The best order of 8 unequal ions on a ring

8 classical particles move on a circle of radius 1: 6 of kind A (charge q = 3) and 2 of kind B (charge q = 4). A pair at chord distance r adds qq′/r. Find the order in the ground state, and enclose its energy E₀.

Bounds, including the cost of other orders, are rounded outwards (lower ones down, upper ones up), and the closest rival's energy down and its slack up. Percentages come from the printed bounds.

Clusters first. Each pair is best off diametrically opposite, which gives AA 15 × 4.5, AB 12 × 6, BB 1 × 8. So E₀ ≥ 147.5. The sum of a triple's three such pair energies has the minimum (certified as below) AAA 15.588 (×20), AAB 19.019 (×30), ABB 23.051 (×6). Each pair lies in 6 triples, and dividing the total by 6 gives E₀ ≥ 170.10. The 70 clusters of 4, divided by 15, give 187.86. The 56 clusters of 5, divided by 20, give 202.55.

In a fixed cyclic order a pair's angle θ stays between 0 and 2π, and with r = 2 sin(θ/2) its energy has a second derivative of at least (1/8)qq′. Under shifts δ with Σqδ = 0, the pairs' Taylor terms ½ × (1/8)qq′(δ − δ′)² add up to (13/8)Σqδ², as Σq = 26. So trial angles with net torques G (per radian) bound their whole order by E ≥ E_trial − Σ (2/13)G²/q. Take AAABAAAB at 0, 42.7, 85.4, 132.7, 180, 222.7, 265.4, 312.7 degrees. For each later particle, a row gives the distance, the pair energy and the torque on that particle, each calculated from the angles.
A₁ | 0.7281, 12.36045914, 15.8107 | 1.3563, 6.63560545, 3.5955 | 1.832, 6.55012531, 1.4342 | 2, 4.5, 0 | 1.8627, 4.83157206, −0.9443 | 1.4698, 6.12316047, −2.8251 | 0.8023, 14.95705242, −17.077
A₂ | 0.7281, 12.36045914, 15.8107 | 1.4142, 8.48528137, 4.2426 | 1.8627, 4.83157206, 0.9443 | 2, 4.5, 0 | 1.8627, 4.83157206, −0.9443 | 1.4142, 8.48528137, −4.2426
A₃ | 0.8023, 14.95705242, 17.077 | 1.4698, 6.12316047, 2.8251 | 1.8627, 4.83157206, 0.9443 | 2, 4.5, 0 | 1.832, 6.55012531, −1.4342
B₄ | 0.8023, 14.95705242, 17.077 | 1.4142, 8.48528137, 4.2426 | 1.832, 6.55012531, 1.4342 | 2, 8, 0
A₅ | 0.7281, 12.36045914, 15.8107 | 1.3563, 6.63560545, 3.5955 | 1.832, 6.55012531, 1.4342
A₆ | 0.7281, 12.36045914, 15.8107 | 1.4142, 8.48528137, 4.2426
A₇ | 0.8023, 14.95705242, 17.077
particle | G | slack
A₁ | 0.006 | 1.8×10⁻⁶
A₂ | 0 | 0
A₃ | −0.006 | 1.8×10⁻⁶
B₄ | 0 | 0
A₅ | 0.006 | 1.8×10⁻⁶
A₆ | 0 | 0
A₇ | −0.006 | 1.8×10⁻⁶
B₈ | 0 | 0
The rows' pair energies sum to 55.95797485 + 43.494166 + 36.96191026 + 37.9924591 + 25.5461899 + 20.84574051 + 14.95705242. The minimum for AAABAAAB is therefore in [235.755485, 235.755494].

trial for AAABAAAB | lower | upper | gap/E₀
equal spacing | 232.1 | 236.2 | 1.7%
equilibrium rounded to 5° | 230.0 | 236.2 | 2.6%
equilibrium rounded to 1° | 235.50 | 235.78 | 0.12%
equilibrium rounded to 0.1° | 235.7554854 | 235.7554931 | 3.3×10⁻⁶%
Measured from the final upper bound, the cluster bounds leave 37%, 28%, 20% and 14%.

The closest rival, AAAABAAB, taken at 0, 42.64, 85.12, 127.76, 175.06, 222.43, 265.34, 312.7, has the torques −0.0026, −0.0014, 0.0019, 0.0036, 0.0024, −0.0088, −0.0012, 0.0061, so it can't go below its energy less its slack, 235.75771 − 0.00001 = 235.7577. Certifying all 4 orders (up to rotation and reflection) at their equilibria, in interval arithmetic, took under 0.01 s.
rank | order | spacings, each to the nearest degree | E, at least
1 | AAABAAAB | 43, 43, 47, 47, 43, 43, 47, 47 | 235.7554923
2 | AAAABAAB | 43, 42, 43, 47, 47, 43, 47, 47 | 235.75770
3 | AAAAABAB | 43, 42, 42, 43, 47, 48, 48, 47 | 235.7673
4 | AAAAAABB | 43, 42, 42, 42, 43, 48, 52, 48 | 235.8089
The first equilibrium's energy is at most 235.7554924. So 235.7554923 ≤ E₀ ≤ 235.7554924, and the ground state is AAABAAAB. Any inequivalent order costs at least 0.0022 more, about 0.00093% of E₀.